A moment bootstrap for the spinless t–V model on a two-dimensional net with pentagons, hexagons and three sites per cell at n = 1/2

Spinless fermions move on an infinite two-dimensional lattice with sites A, B and C in each cell. Each cell's bonds, with the far end's cell offset in brackets, are of four types:
  α: A–B
  β: A–C, C–A(1,1)
  γ: A–C(0,1)
  δ: B–B(1,1)
Coordination numbers are 4 for A, and 3 for B and C.

  H = Σ_bonds [−t T_ij + V q_i q_j],

with T_ij = c†_i c_j + h.c. and q_i = n_i − ½. Here t = 1 and V = −1. There are n = 1/2 fermions per site, or 3/2 per cell, and e is the ground-state energy per site. Which families of operators raise the lower bound on e most?

Bounds on e are rounded outwards (lower ones down, upper ones up), and a tiny safety margin can shift even round values. Gaps and percentages come from the rounded bounds.

For any operators O_a, the matrix ⟨O_a† O_b⟩ is positive semidefinite. The expectation values (moments) of a ground state averaged over the symmetries of H obey this. So the least energy of all symmetric moments that do, and that have the given density, is a lower bound, which a sum of squares certifies. Sites are named by position, so B10 is site B of cell (1,0). The equations of motion
  [c(A11), H] = −[c(C00) + c(B11) + c(C11) + c(C12)] − [q(C00) + q(B11) + q(C11) + q(C12)] c(A11),
  [c(B11), H] = −[c(B00) + c(A11) + c(B22)] − [q(B00) + q(A11) + q(B22)] c(B11),
  [c(C01), H] = −[c(A00) + c(A01) + c(A12)] − [q(A00) + q(A01) + q(A12)] c(C01)
suggest which O to try.

Positive density matrices on single bonds, kept throughout, give e ≥ −1.2501. At that optimum the amplitudes g = ⟨c†_i c_j⟩ around site A have Σg² = 4 × 0.500² ≈ 1.000, above Pauli's limit ⟨n⟩(1 − ⟨n⟩) = 0.500 × 0.500 ≈ 0.250. Operators are taken from windows: those of radius 0 to 3, counted in bonds, around the site B00 hold 1, 4, 11 and 23 sites. Taking as O every c_i and c†_i in the largest window gives −0.8314. With windows of radius 0, 1, 2 and 3 this bound is −1.2501, −1.1208, −0.8458 and −0.8314.

Upper bounds come from trial states. Uncorrelated sites, filled at random, have energy 0. A Hartree–Fock state with about equal densities on equivalent sites gives e ≤ −0.7057. Separate strips holding 9/10 of the bonds, in matrix-product states of bond dimension 50, give e ≤ −0.6684. A gap is the distance from a lower bound to −0.7057, relative to the energy 0.7057 gained over the uncorrelated sites.

Each round now tries every remaining family and keeps the best. One-site operators fill the window of radius 3, and the others that of radius 2, which has 12 bonds. Here a pair i, j is a bond; a triple i, j, k is any three connected sites; l is two bonds from i. Adjoints are included. The 6-site ρ is the density matrix of the sites A00 B00 C00 C01 A11 B11. A ground state also has ⟨[H, O]⟩ = 0, which is tried for number-conserving O of low degree whose equation needs no new moments. Trials above a size limit were skipped. Each entry is the rise of the rounded lower bound, in percent of the distance 0.1257 from −0.8314 to the upper bound, and 0 stands for anything under 0.05.
family | new moments at first | round 1 | round 2 | round 3 | round 4 | round 5
{n_i, c†_i c_j} | 177 | 2.9 | 2.9 | 0.1 | 0.2 | kept
c_i c_j | 27 | 0 | 0 | 0 | 0 | 0
q_i c_j | 233 | 42.9 | kept | kept | kept | kept
q_i q_j | 27 | 0 | 0 | 0 | 0 | 0
c†_i c_j c_k | 780 | 19.9 | 9.2 | not tried | not tried | not tried
q_i q_j c_k | 929 | 1.0 | 10.7 | not tried | not tried | not tried
c_i c_j c_k | 140 | 0 | 0 | 0 | 0 | 0
c†_i c_l | 127 | 0 | 0 | 0 | 0 | 1.4
c_i c_l | 80 | 0 | 0 | 0 | 0 | 0
q_i c_l | 473 | 0 | 13.0 | kept | kept | kept
6-site ρ | 414 | 18.5 | 4.9 | 0.3 | kept | kept
⟨[H, O]⟩ = 0 | 0 | no equations | 0.2 | 0.1 | 0.1 | 0.1
Once q_i c_j is in, the gain from q_i c_l grows from 0% to 13.0%. Once q_i c_j is in, the gain from q_i q_j c_k grows from 1.0% to 10.7%. Most of what 6-site ρ offered in round 1 is also supplied by q_i c_j.

In the ladder each row adds to those above it. The last columns are some uncertified means at one optimum. Sums and limits use their unrounded values.
added | moments | largest matrix | seconds for this solve alone | lower bound | gap | T_ij on α | T_ij on β | q_i q_j on β | T_ij on γ | T_ij on δ | Σg² | Pauli's limit
bonds only | 11 | 2 | <0.1 | −1.2501 | 77% | 1.000 | 1.000 | −0.250 | 1.000 | 1.000 | 1.000 | 0.250
c_i | 65 | 23 | <0.1 | −0.8314 | 18% | 0.377 | 0.487 | 0.006 | 0.559 | 0.578 | 0.232 | 0.250
q_i c_j | 298 | 47 | 0.2 | −0.7775 | 10% | 0.385 | 0.467 | −0.001 | 0.511 | 0.541 | 0.211 | 0.250
q_i c_l | 910 | 85 | 0.7 | −0.7611 | 7.9% | 0.385 | 0.468 | −0.012 | 0.505 | 0.546 | 0.210 | 0.250
6-site ρ | 1187 | 85 | 2 | −0.7607 | 7.8% | 0.384 | 0.469 | −0.014 | 0.509 | 0.549 | 0.211 | 0.250
{n_i, c†_i c_j} | 1298 | 85 | 2 | −0.7605 | 7.8% | 0.385 | 0.469 | −0.014 | 0.509 | 0.549 | 0.212 | 0.250
c†_i c_l | 1527 | 86 | 2 | −0.7587 | 7.5% | 0.385 | 0.470 | −0.017 | 0.512 | 0.548 | 0.213 | 0.250

From the bound −0.7587 after round 5, leaving out c_i costs 0.0212; q_i c_j costs 0.0123; q_i c_l costs 0.0078; {n_i, c†_i c_j} costs 0.0020; c†_i c_l costs 0.0018; 6-site ρ costs 0.0001.

The gap 0.0530 of the best bound splits among the terms of H by the difference of their uncertified means:
term | coefficient per site | mean in the bound | in the best trial state | part of the gap
T_ij on α bonds | −1/3 | 0.3851 | 0.4083 | −0.0077
q_i q_j on α bonds | −1/3 | −0.0033 | −0.0416 | 0.0128
T_ij on β bonds | −2/3 | 0.4695 | 0.4797 | −0.0068
q_i q_j on β bonds | −2/3 | −0.0165 | −0.0576 | 0.0274
T_ij on γ bonds | −1/3 | 0.5125 | 0.4937 | 0.0063
q_i q_j on γ bonds | −1/3 | −0.0268 | −0.0610 | 0.0114
T_ij on δ bonds | −1/3 | 0.5480 | 0.5481 | −0.00003
q_i q_j on δ bonds | −1/3 | −0.0457 | −0.0746 | 0.0096

Result: −0.7587 ≤ e ≤ −0.7057, a gap of 7.5%.